The third heavy-hole miniband of a GaAs/AlGaAs superlattice with seven layers in 11.2 nm

At zero in-plane momentum, a heavy hole's envelope u(z) has H = −(d/dz) p (d/dz) + V, with p = (38.1/m) meV nm² for a relative mass m. These model layers repeat without end:

layer | material | d (nm) | V (meV) | m
1 | Al0.2Ga0.8As | 0.5 | 100 | 0.37
2 | GaAs | 2 | 0 | 0.35
3 | Al0.2Ga0.8As | 2 | 100 | 0.37
4 | GaAs | 2 | 0 | 0.35
5 | Al0.2Ga0.8As | 1.2 | 100 | 0.37
6 | GaAs | 1.5 | 0 | 0.35
7 | Al0.1Ga0.9As | 2 | 50 | 0.36

Enclose miniband 3 for all Bloch vectors, in meV.

All bounds are rounded outwards (lower ones down, upper ones up). Widths, gaps and percentages come from the printed bounds.

A free (Neumann) cut lets u jump, so it can only lower the levels. A hard (Dirichlet) one forces u = 0, and can only raise them. Neither leaves any dependence on the Bloch vector. Cutting all seven interfaces leaves boxes with levels V + p(jπ/d)², from j = 0 if free and j = 1 if hard. Here p ≈ 102.973, 108.86, 102.973, 108.86, 102.973, 108.86, 105.8 and pπ²/d² ≈ 4065, 268.6, 254.1, 268.6, 705.8, 477.5, 261.1. Rounded outwards, the free levels start 0, 0, 0, 50 and the hard ones 269, 269, 312, 355.

Cutting through the middles of layers 1, 3 and 5 leaves three wells.

between layers | lowest free levels ≥ | lowest hard levels ≤
1 and 3 | 30.8, 165.0 | 112.8, 434.9
3 and 5 | 37.8, 155.5 | 93.3, 362.3
5 and 1 | 38.6, 111.6 | 81.3, 253.5

Sorted, these put miniband 3 in [38.6, 112.8] and miniband 4 above 111.6, which doesn't separate them.

Each level is certified by a count. A layer's solution with end values u and w gives ⟨H − E⟩ = a(u² + w²) − 2buw, where q = √(|E − V|/p), a = pq cot qd and b = pq/sin qd (hyperbolic if E < V). Adding these forms gives an exact Schur complement, a cyclic matrix in which neighbouring interfaces couple by −b (the last by +b if u is antiperiodic). So the levels below E number Σ ⌊qd/π⌋, over layers with E > V, plus that matrix's negative pivots (Wittrick–Williams).

By Floquet theory the bottom of miniband 3 is the third periodic level. At E = 73, with p and q unrounded in the later columns:

layer | E − V | q | qd | a | b
1 | −27 | 0.5121 | 0.256 | 210.43 | 203.71
2 | 73 | 0.8189 | 1.638 | −5.98 | 89.34
3 | −27 | 0.5121 | 1.024 | 68.34 | 43.48
4 | 73 | 0.8189 | 1.638 | −5.98 | 89.34
5 | −27 | 0.5121 | 0.614 | 96.35 | 80.64
6 | 73 | 0.8189 | 1.228 | 31.78 | 94.64
7 | 23 | 0.4662 | 0.932 | 36.61 | 61.44

From the interface before layer 1, the diagonal is 247.04, 204.45, 62.36, 62.36, 90.37, 128.13, 68.39 and the corner entry −61.44. These rounded entries have pivots 247, 36.5, −156, 74.4, −16.9, 514, 0.17, of the same signs as the exact ones, so the count is 0 + 2 = 2 and the bottom is above 73.

The top of miniband 3 is the third antiperiodic level. At E = 91:

layer | E − V | q | qd | a | b
1 | −9 | 0.2956 | 0.148 | 207.444 | 205.198
2 | 91 | 0.9143 | 1.829 | −26.244 | 102.931
3 | −9 | 0.2956 | 0.591 | 57.351 | 48.604
4 | 91 | 0.9143 | 1.829 | −26.244 | 102.931
5 | −9 | 0.2956 | 0.355 | 89.381 | 84.037
6 | 91 | 0.9143 | 1.371 | 20.107 | 101.540
7 | 41 | 0.6224 | 1.245 | 22.266 | 69.534

From the interface before layer 1, the diagonal is 229.710, 181.200, 31.107, 31.107, 63.137, 109.488, 42.373 and the corner entry 69.534. These rounded entries have pivots 230, −2.1, 5072, 30.6, −283, 134, −0.23, of the same signs as the exact ones, so the count is 0 + 3 = 3 and the top is below 91.

Bisecting on the same count gives the levels for each choice of cut:

cut at | bottom ≥ | top ≤ | excess over the last row's width | time
every interface | 0 | 312 | 1640% | –
every barrier | 38.6 | 112.8 | 314% | 0.2 s
middle of layer 1 only | 67.5 | 98.7 | 74% | 52 ms on average
middle of layer 2 only | 63.9 | 139.4 | 321% | –
middle of layer 3 only | 72.80 | 91.18 | 2.5% | –
middle of layer 4 only | 65.4 | 140.8 | 321% | –
middle of layer 5 only | 63.8 | 91.0 | 52% | –
middle of layer 6 only | 67.8 | 129.2 | 242% | –
middle of layer 7 only | 68.6 | 100.9 | 80% | –
no cut | 73.03 | 90.96 | – | 0.1 s

The free cut in layer 5 loses about 9.2 at the bottom. Adding γu² just after it and subtracting γu² just before it changes nothing in the uncut crystal, but makes the bound 72.57 at γ = 250, 73.03 at γ = 490 and 72.86 at γ = 980 meV nm. These γ are chosen from the uncut crystal's edge state, as about half, once and twice its p(du/dz)/u ≈ 490 there.

With no cut, the bottom is also at most 73.04 and the top at least 90.95, so the width lies in [17.91, 17.93]. Miniband 2 ends in [62.68, 62.69], so the gap below lies in [10.34, 10.36]. Miniband 4 starts in [140.83, 140.84], so the gap above lies in [49.87, 49.89].